Three-photon Rabi model with a Stark term and a Kerr term: bounds on ⟨a†a⟩

A doublet (σz = ±1, σ₊ = σ₋† = |↑⟩⟨↓|) couples to an untruncated oscillator a. In units of a's quantum,
H = a†a + 0.5σz + 0.25σz a†a + 0.2a†²a² + 0.2(a³ + a†³)(σ₊ + σ₋).
Enclose ⟨a†a⟩ in the lowest of the states that H connects to |0,↓⟩ (no quanta).

Bounds are rounded outwards (lower ones down, upper ones up), and pivots are rounded down. Widths come from the printed numbers.

a³σ₊ annihilates |0,↓⟩, and a†³σ₊ and a†³σ₋ alternately generate |0,↓⟩, |3,↑⟩, |6,↓⟩, |9,↑⟩, |12,↓⟩, …. In this chain d(n) = ⟨n|H|n⟩ and β(n) = ⟨n−1|H|n⟩², counting sites from 0.
|6j,↓⟩: d(2j) = 6j − 0.5 − 0.25(6j) + 0.2(6j)(6j−1) = 7.2j² + 3.3j − 0.5, β(2j) = 0.04(6j)(6j−1)(6j−2).
|6j+3,↑⟩: d(2j+1) = (6j+3) + 0.5 + 0.25(6j+3) + 0.2(6j+3)(6j+2) = 7.2j² + 13.5j + 5.45, β(2j+1) = 0.04(6j+3)(6j+2)(6j+1).
Thus d = −0.5, 5.45, 10, 26.15, 34.9, 61.25, 74.2, 110.75, … and β = 0, 0.24, 4.8, 20.16, 52.8, 109.2, 195.84, 319.2, ….

The lowest state is a trial state for H + εa†a, whose lowest level therefore obeys E(ε) ≤ E(0) + ε⟨a†a⟩. So E(0) is needed from above, and E(±ε) from below. The state ψ = (200, −18, 4, −1) has Σψ² = 40341 and Σdψ² = −20000 + 1765.8 + 160 + 26.15 = −18048.05, and the links subtract 2(3600√0.24 + 72√4.8 + 4√20.16) ≥ 3878.6, so ⟨H⟩ ≤ (−18048.05 − 3878.6)/40341 ≤ −0.5435. Its own value of a†a, (972 + 96 + 9)/40341 ≈ 0.0267, is no bound.

For ε = 0.05, d(2j) = 7.2j² + 3.6j − 0.5 and d(2j+1) = 7.2j² + 13.8j + 5.6. For any weight q > 0, a link can lower the energy by at most qψ(n)² + (β/q)ψ(n−1)², by a completed square. So H ≥ diag R, with R(n) = d(n) − q(n) − β(n+1)/q(n+1) and q(0) = 0. The weights q(2j) = 0.2(6j)(6j−1) and q(2j+1) = 0.2(6j+3)(6j+2) give
R(2j) = 7.2j² + 3.6j − 0.5 − 0.2(6j)(6j−1) − 0.2(6j+1) = 3.6j − 0.7,
R(2j+1) = 7.2j² + 13.8j + 5.6 − 0.2(6j+3)(6j+2) − 0.2(6j+4) = 6.6j + 3.6.
Beyond site 3, R(n) ≥ R(4) = 6.5 ≥ x = −0.5425, so there the pivots of H − x, eliminated inwards by p(n) = d(n) − x − β(n+1)/p(n+1), are at least q(n). From q(4) = 26.4, rounding down:
p(3): 27.1425 − 52.8/26.4 → 25.1425
p(2): 10.8425 − 20.16/25.1425 → 10.0406
p(1): 6.1425 − 4.8/10.0406 → 5.6644
p(0): 0.0425 − 0.24/5.6644 → 0.0001
All are positive, so E(0.05) ≥ −0.5425.

For ε = −0.05, d(2j) = 7.2j² + 3j − 0.5 and d(2j+1) = 7.2j² + 13.2j + 5.3. The same q gives R(2j) = 3j − 0.7 and R(2j+1) = 6j + 3.3. Beyond site 3, R(n) ≥ R(4) = 5.3 ≥ x = −0.5451, and from q(4) = 26.4:
p(3): 26.2451 − 52.8/26.4 → 24.2451
p(2): 10.2451 − 20.16/24.2451 → 9.4135
p(1): 5.8451 − 4.8/9.4135 → 5.3351
p(0): 0.0451 − 0.24/5.3351 → 0.0001
So E(−0.05) ≥ −0.5451.

Hence ⟨a†a⟩ ≥ (−0.5425 + 0.5435)/0.05 = 0.02 and ⟨a†a⟩ ≤ (−0.5435 + 0.5451)/0.05 = 0.032. With more digits in the energies, and ⟨a†a⟩ ≈ 0.0261 as the scale:
last site kept | ε | lower | upper | width/⟨a†a⟩
1 | ±0.1 | −0.04 | 0.09 | 5.0
1 | ±0.01 | −0.59 | 0.64 | 47
1 | ±0.001 | −6.1 | 6.2 | 471
3 | ±0.1 | 0.0242 | 0.0283 | 0.16
3 | ±0.01 | 0.0235 | 0.0288 | 0.20
3 | ±0.001 | 0.001 | 0.051 | 1.9
7 | ±0.1 | 0.0245 | 0.0280 | 0.13
7 | ±0.01 | 0.02593 | 0.02628 | 0.013
7 | ±0.001 | 0.026088 | 0.026124 | 0.0014

The curvature −E″(0) ≈ 0.034 adds about 0.034|ε| to the width at small ε, while errors in the energies are divided by |ε|. From the row with last site 7 and ε = ±0.001, 0.026088 ≤ ⟨a†a⟩ ≤ 0.026124.